Counting the vibrational levels of ²⁰⁵Tl⁺–¹³²Xe

Let ρ = r/(3.5 Å) > 0 be the scaled separation in ²⁰⁵Tl⁺–¹³²Xe, and u = 1/ρ. Without rotation, in cm⁻¹,

H = −B d²/dρ² + V, B = 0.01715, V = −2310u⁴ + 7190u⁶ − 29770u⁸ + 39730u¹⁰ − 20650u¹² + 3900u¹⁴.

B belongs to the reduced mass 80.26 daltons. V was fitted to counterpoise-corrected CCSD(T) energies in a diffuse triple-zeta basis from 3.0 to 7.8 Å (rms error 0.3% of the depth), so its coefficients are not the true long-range constants. The rounded numbers define H, whose continuum starts at 0.

Bound the number N of negative eigenvalues, and the scattering length of this model. All claims are about this model, not about experiment.

Bounds on the scattering length, and figures marked "at least" or "at most", are rounded outwards (lower ones down, upper ones up).

The substitution ψ(ρ) = ρφ(u) turns ⟨H⟩/B into ∫(φ′² + qφ²)du, where bound states have φ(0) = 0, and

q = V/(Bu⁴) ≈ −134700 + 419200u² − 1736000u⁴ + 2317000u⁶ − 1204000u⁸ + 227400u¹⁰.

The long tail is now a finite well, since q ≥ 0 beyond u ≈ 1.17785. Bargmann's bound is the integral of u|q| over that well, about 93432.91 − 201729.24 + 772519.7 − 1072735.36 + 618822.52 − 135117.45 = 75193.08, so N ≤ 75193.

The curve Au⁶ − Cu⁴ is solvable at zero energy, by u·exp(−√(A/B)u²/2) times Laguerre polynomials, and gains a level each time C/√(AB) passes 3, 7, 11, …. It lies under V for A = 2600 and C = 4576, as 2266 + 4590u² − 29770u⁴ + 39730u⁶ − 20650u⁸ + 3900u¹⁰ ≥ 0. Then C/√(AB) = 685.28, so N ≤ 171.

By Sturm's oscillation theorem, N is the number of nodes of the solution of φ″ = qφ that decays into the repulsive wall; it need not vanish at u = 0. Enclose q between staircases and integrate from a point beyond which q ≥ 0. The higher staircase, started with φ = 0, raises H and can only lose nodes. The lower one, started with φ′ = 0, can only gain them. On 4 steps of 0.3, with the phase 0.3√(−q) of each step in units of π:

u | q at most | phase | nodes so far | q at least | phase | nodes so far
1.2 to 0.9 | 18000 | – | 0 | −142000 | 35.98 | 36
0.9 to 0.6 | −119000 | 32.94 | 33 | −149000 | 36.86 | 73
0.6 to 0.3 | −103000 | 30.65 | 63 | −120000 | 33.08 | 106
0.3 to 0 | −109000 | 31.53 | 95 | −135000 | 35.09 | 141

These staircases give 95 ≤ N ≤ 141. Once the two counts agree, no level crosses zero between the staircases, and the scattering length −3.5φ′(0)/φ(0) Å lies between theirs. Starting from u = 1.3:

steps | N | scattering length (Å) | time
16 | 119 to 132 | no bound | 80 ms
64 | 123 to 127 | no bound | 300 ms
256 | 124 to 126 | no bound | 30 ms
1024 | 125 | [−582, 378] | 100 ms
4096 | 125 | [−195, 15] | 500 ms
16384 | 125 | [−116, −63] | 1.6 s
65536 | 125 | [−96, −83] | 6.9 s

So ²⁰⁵Tl⁺–¹³²Xe has exactly 125 vibrational levels in this model. Bargmann's integral is 602 times that, and the solvable curve has 46 too many. The semiclassical count, the integer part of ∫√(−q)du/π + 1/4 = 125.522, is right. Gribakin and Flambaum's estimate of the length is −1284.52 tan 125.0221152π = −89.4 Å, which is not excluded. Some other isotopes, with 65536 steps:

pair | B | semiclassical | N | scattering length (Å)
²⁰³Tl⁺–¹²⁹Xe | 0.01745 | 124.44 | 124 | [233, 247]
²⁰⁵Tl⁺–¹²⁹Xe | 0.01739 | 124.65 | 124 | [−682, −665]
²⁰³Tl⁺–¹³¹Xe | 0.01729 | 125.01 | 125 | [26284, 32922]
²⁰⁵Tl⁺–¹³¹Xe | 0.01723 | 125.23 | 125 | [1430, 1460]

Gaps and ratios use the printed bounds unless stated. Intermediate decimals and uncertified values are each rounded from full precision.